Three qubits on a chain with Heisenberg exchange, and one mode with rotating-wave coupling

With Pauli matrices X, Y, Z and an untruncated oscillator a, in units of a's quantum,
H = 0.25(Z₁ + Z₂ + Z₃) − 0.25(X₁X₂ + Y₁Y₂ + Z₁Z₂ + X₂X₃ + Y₂Y₃ + Z₂Z₃) + a†a + [(0.4(X₁ + X₂ + X₃) − 0.4i(Y₁ + Y₂ + Y₃))a† + h.c.].
Bound the ground energy E from below, by sums of squares and by constraints on the ground state's moments.

Bounds are rounded outwards (lower ones down, upper ones up). Gaps and percentages come from the printed numbers, unless stated otherwise.

H is real and commutes with Z₁Z₂Z₃(−1)^(a†a) and the relabelling (3 → 1, 1 → 3). A Ritz state with up to 3 quanta gives E ≤ −2.33931, which is S ≈ 1.09 below the uncoupled level at −1.250. Dropping the square A†A with A = 0.4(X₁ + X₂ + X₃) − 0.4i(Y₁ + Y₂ + Y₃) + a leaves −0.96 − 0.07(Z₁ + Z₂ + Z₃) − 0.57(X₁X₂ + Y₁Y₂ + X₂X₃ + Y₂Y₃) − 0.25(Z₁Z₂ + Z₂Z₃) − 0.32(X₁X₃ + Y₁Y₃), so E ≥ −2.8100, a gap of 0.43 S.

Any other squares A†A may be dropped too, if what remains acts on the qubits alone. Letting A combine a, a† and qubit operators of the same symmetry gives −2.4958, closing 67% of that gap. Further terms in A, the best pair first, with the runners-up in brackets:
Z₂a and Z₂a†: −2.3491, 98% closed (in their place, the pair with Z₁Z₃a would reach about −2.4141 and that with X₁X₃a −2.4682).
Z₁Z₃a and Z₁Z₃a†: −2.34031, 99.8% closed (in their place, the pair with Z₁Z₂Z₃a would reach about −2.34031 and that with X₁X₃a −2.34827).

Pruned and rounded, such a certificate is H = R + Σ Qᵢⱼvᵢ†vⱼ, with Q positive semidefinite and given by its lower triangle:
v = (X₁ + X₃, i(Y₁ + Y₃), X₂, iY₂, X₁Z₂ + Z₂X₃, Z₁X₂ + X₂Z₃, a, a†, Z₂a, Z₂a†),
Q = [0.07; −0.074, 0.165; 0.058, −0.073, 0.052; −0.062, 0.166, −0.064, 0.176; −0.001, 0.09, −0.011, 0.107, 0.097; 0.004, −0.117, 0.017, −0.138, −0.121, 0.155; 0.195, −0.298, 0.174, −0.28, −0.095, 0.131, 0.648; −0.005, 0.102, −0.016, 0.12, 0.103, −0.131, −0.117, 0.114; −0.004, 0.102, −0.015, 0.121, 0.105, −0.134, −0.115, 0.115, 0.119; −0.004, 0.102, −0.015, 0.121, 0.105, −0.134, −0.115, 0.115, 0.117, 0.119].
Expanding reproduces H's terms with oscillators, for example:
X₁a: 0.195 − 0.005 + 0.105 + 0.105 = 0.4
iY₁a: 0.298 + 0.102 = 0.4
X₂a: 0.174 − 0.016 + 0.121 + 0.121 = 0.4
iY₂a: 0.015 − 0.015 + 0.28 + 0.12 = 0.4
a†a: 0.648 + 0.114 + 0.119 + 0.119 = 1
X₁Z₂a: −0.004 − 0.004 − 0.095 + 0.103 = 0
iY₁Z₂a: −0.102 + 0.102 = 0
Z₁X₂a: 0.131 − 0.131 = 0
iZ₁Y₂a: 0.134 − 0.134 = 0
a²: −0.117 + 0.117 = 0
What remains is R = −1.435 + 0.068(Z₁ + Z₃) − 0.104Z₂ − 0.346(X₁X₂ + Z₁Z₂ + X₂X₃ + Z₂Z₃) − 0.34(Y₁Y₂ + Y₂Y₃) − 0.334X₁X₃ − 0.33Y₁Y₃ − 0.31Z₁Z₃ − 0.008(X₁X₂Z₃ + Z₁X₂X₃) + 0.004X₁Z₂X₃, whose lowest eigenvalue gives E ≥ −2.474. This short version closes 71% of the first gap.

Allowing every A that is linear in the oscillator is the same as minimizing ⟨H⟩ over moments of degree 2 with all ⟨A†A⟩ ≥ 0, and gives −2.33980. An eigenstate also has ⟨[H, O]⟩ = 0, which that optimum violates. Of the most violated cases, these four gain most, with shares from unrounded bounds:
[H, X₁a] = −0.4 − 0.4Z₁ − 0.4(X₁X₂ + X₁X₃) + 0.4i(X₁Y₂ + X₁Y₃) − X₁a + 0.5iY₁a − 0.5i(Y₁Z₂a − Z₁Y₂a) + 0.8(Z₁a² − Z₁a†a) has the mean 0.0026. Imposed alone, it closes under 1% of what is left.
[H, iY₁a] = −0.4 − 0.4Z₁ − 0.4i(Y₁X₂ + Y₁X₃) − 0.4(Y₁Y₂ + Y₁Y₃) + 0.5X₁a − iY₁a − 0.5(X₁Z₂a − Z₁X₂a) − 0.8(Z₁a² + Z₁a†a) has the mean 0.0026. Imposed alone, it closes under 1% of what is left.
[H, iZ₁Y₂a] = −0.4Z₁ + 0.4iX₁Y₂ + 0.4(Y₁Y₂ − Z₁Z₂) − 0.4iZ₁Y₂X₃ − 0.4Z₁Y₂Y₃ + 0.5(X₁a − X₂a) + 0.5Z₁X₂a − iZ₁Y₂a − 0.5(Z₁X₂Z₃a − Z₁Z₂X₃a) − 0.8i(X₁Y₂a² − X₁Y₂a†a) + 0.8(Y₁Y₂a² + Y₁Y₂a†a − Z₁Z₂a² − Z₁Z₂a†a) has the mean 0.0026. Imposed alone, it closes under 1% of what is left.
[H, Z₁X₂a] = −0.4Z₁ + 0.4(X₁X₂ − Z₁Z₂) − 0.4iY₁X₂ − 0.4Z₁X₂X₃ + 0.4iZ₁X₂Y₃ + 0.5i(Y₁a − Y₂a) − Z₁X₂a + 0.5iZ₁Y₂a − 0.5i(Z₁Y₂Z₃a − Z₁Z₂Y₃a) − 0.8(X₁X₂a² − X₁X₂a†a − Z₁Z₂a² + Z₁Z₂a†a) − 0.8i(Y₁X₂a² + Y₁X₂a†a) has the mean 0.0026. Imposed alone, it closes under 1% of what is left.
A ground state has ⟨O†[H, O]⟩ ≥ 0 as well, since O cannot lower its energy. One case limits the fourth moment:
O = a²: ⟨0.8(X₁a†²a + X₂a†²a + X₃a†²a) − 0.8i(Y₁a†²a + Y₂a†²a + Y₃a†²a) + 2a†²a²⟩ ≤ 0.

In the table O runs over the products whose commutator fits the degree, and ⟨Oᵢ†[H, Oⱼ]⟩ is a positive matrix. A row keeps the bound from a subset of its constraints if that came out higher.
constraints | moments | lower bound | gap/S | time
degree 2: squares | 67 | −2.33980 | 4.5e-4 | 20 ms
and [H, O] | 67 | −2.33978 | 4.3e-4 | 30 ms
and O†[H, O] | 67 | −2.33978 | 4.3e-4 | 0.1 s
degree 4: squares alone | 161 | −2.33980 | 4.5e-4 | 0.2 s
and O†[H, O] for O = a² | 161 | −2.33965 | 3.1e-4 | 0.1 s
and [H, O] | 161 | −2.33948 | 1.6e-4 | 0.1 s
and O†[H, O] | 161 | −2.33948* | 1.6e-4 | 3 s
*Proved, but the solver was too inaccurate to tell whether these constraints give more.
Squares of degree 4 alone gain nothing, as their quartic terms cannot cancel. The solver's residuals are bounded with the ground state's ‖aᵏψ‖ ≤ 2.4ᵏ, which follows from taking those powers for O. Maximizing ⟨H⟩ under the last row's constraints gives E ≤ −2.10 with no trial state.

With ⟨H⟩ held below the Ritz bound, the sixth row encloses these moments of the equal mixture of ground states:
moment | first row's optimum (uncertified) | proved
⟨Z₁⟩ | −0.060 | [−0.06, −0.04]
⟨Z₂⟩ | −0.060 | [−0.06, −0.04]
⟨X₁X₂⟩ | 0.510 | [0.50, 0.52]
⟨Y₁Y₂⟩ | 0.510 | [0.50, 0.52]
⟨Z₁Z₂⟩ | −0.021 | [−0.018, −0.012]
⟨X₁a⟩ | −0.687 | [−0.71, −0.68]
⟨iY₁a⟩ | −0.687 | [−0.71, −0.68]
⟨X₂a⟩ | −0.687 | [−0.71, −0.68]
⟨iY₂a⟩ | −0.687 | [−0.71, −0.68]